Ground-state energy of soft matter in the plane with the dome-shaped repulsion max(0, 1 − (r/2.5)²)³

Identical classical particles lie in the plane at mean density 1, with the pair energy v(r) = max(0, 1 − (r/2.5)²)³. They may coincide. Bound e₀, the infimum of the energy per particle e over all periodic configurations, with any cell and any number of particles in it.

Bounds are rounded outwards (lower ones down, upper ones up). Unless stated otherwise, gaps come from the printed bounds.

Poisson summation gives, for any smooth and rapidly falling radial h,
e = [ĥ(0) − h(0)]/2 + ½ Σ n (v − h)(r) + ½ Σ m ĥ(k),
where n is the mean number of partners at distance r, m ≥ 0 is the Bragg intensity at |k| > 0 (1 for each reciprocal vector of a lattice), and transforms use exp(−2πik·x). The first term is Cohn and Kumar's bound if h ≤ v and ĥ ≥ 0. Numerically v̂(0) = 4.9087, and v̂ dips to −0.078 at k = 0.56, so h = v isn't allowed. The triangular crystal has its first Bragg shell at 1.075, and putting that at the dip would take (1.075/0.56)² = 3.7 particles per site.

The best trial crystal from a wider scan, and four of its rivals, with each pair on a site costing v(0) = 1. Both v and e use the unrounded r, and e covers all shells, with the tail bounded.
crystal | per site | first three r (n) on other sites | v(r) | e, at most
triangular | 4 | 2.149 (24), 3.722 (24), 4.298 (24) | 0.0178, 0, 0 | 1.7134
triangular | 3 | 1.861 (18), 3.224 (18), 3.722 (18) | 0.0886, 0, 0 | 1.7971
square | 3 | 1.732 (12), 2.449 (12), 3.464 (12) | 0.141, 6.40×10⁻⁵, 0 | 1.845
square | 4 | 2 (16), 2.828 (16), 4 (16) | 0.0467, 0, 0 | 1.874
honeycomb | 2 | 1.241 (6), 2.149 (12), 2.482 (6) | 0.428, 0.0178, 3.15×10⁻⁶ | 1.891
Thick alternating slabs of two crystals do better: triangular with 4 per site (volume 0.99 per particle, e ≤ 1.7320) and triangular with 3 per site (volume 1.16 per particle, e ≤ 1.4098). The lever rule gives them 16/17 and 1/17 of the particles, so e₀ ≤ 1.7131.

A certificate of degree 3. With x = 0.25πr² and y = πk²/0.25, the transform takes x, x², x³ times e⁻ˣ to 1 − y, 2 − 4y + y², 6 − 18y + 9y² − y³ times 0.25^(−1) e⁻ʸ. So
h = (0.99985 + 0.16457x + 0.12255x² − 0.053596x³) e⁻ˣ has
ĥ = 0.25^(−1) (1.087944 + 0.309958y − 0.359814y² + 0.053596y³) e⁻ʸ.
Interval arithmetic proves h ≤ v and ĥ ≥ 0. It's nearly tight at r = 0 (v = 1.000, h = 0.9999), r = 2.08 (v = 0.02915, h = 0.02914) and k = 0.56 (ĥ = 0.00013). With ĥ(0) = 4.3518 it gives e₀ ≥ 1.675.

Higher degrees, verified in the same way, with the best of five widths. Gaps are relative to the correlation energy, 0.7413, by which the upper bound undercuts the 2.4544 of uncorrelated particles. The shells (uncertified) are the first with a weight over 0.001 in the relaxed optimum, the cheapest n, m ≥ 0 that obey Poisson's formula to that degree. No configuration need have them.
degree | x/πr² | r (n) | k (m) | lower bound | gap | seconds (for that width)
3 | 0.25 | 0 (2.69), 2.083 (23.3) | 0.565 (6.31) | 1.6765 | 4.9% | 0.04
7 | 0.25 | 0 (2.75), 2.082 (22.6), 3.723 (35.4) | 0.555 (6.03), 0.994 (9.55) | 1.6987 | 1.9% | 0.06
15 | 0.25 | 0 (2.75), 2.082 (22.5), 3.609 (22.9) | 0.555 (6), 0.962 (6.11) | 1.7010 | 1.6% | 0.1
27 | 0.4 | 0 (2.75), 2.082 (22.5), 3.606 (22.5) | 0.555 (6), 0.961 (6) | 1.7010 | 1.6% | 0.2
Degree 41 gave no better verified bound. So 1.7010 ≤ e₀ ≤ 1.7131.

The gap, from unrounded values, shell by shell in the best trial state (within a slab, m is multiplied by its density):
crystal, per site | shell | n or m | share of gap
triangular, 4 | r = 0 | 3 | under 0.1%
triangular, 4 | r = 2.138 | 24 | 26.7%
triangular, 4 | k = 0.54 | 6.06 | 36.6%
triangular, 4 | k = 0.935 | 6.06 | 2.3%
triangular, 3 | r = 0 | 2 | under 0.1%
triangular, 3 | r = 2.005 | 18 | 2.4%
triangular, 3 | k = 0.576 | 5.17 | 3.1%
triangular, 3 | k = 0.998 | 5.17 | 0.1%
The density difference between the slabs, which is intensity near k = 0, supplies 25.7%. Farther shells supply 3.1%.

The last h also proves e₀ ≥ 2.201ρ − 0.5 at every density ρ. If no two particles are closer than r₀, h ≤ v is only needed beyond it, and degree 41 gives e ≥ 1.7017 for r₀ = 0.05, e ≥ 1.7039 for r₀ = 0.1 and e ≥ 1.7225 for r₀ = 0.2. So no configuration that keeps all particles 0.2 apart can reach e₀.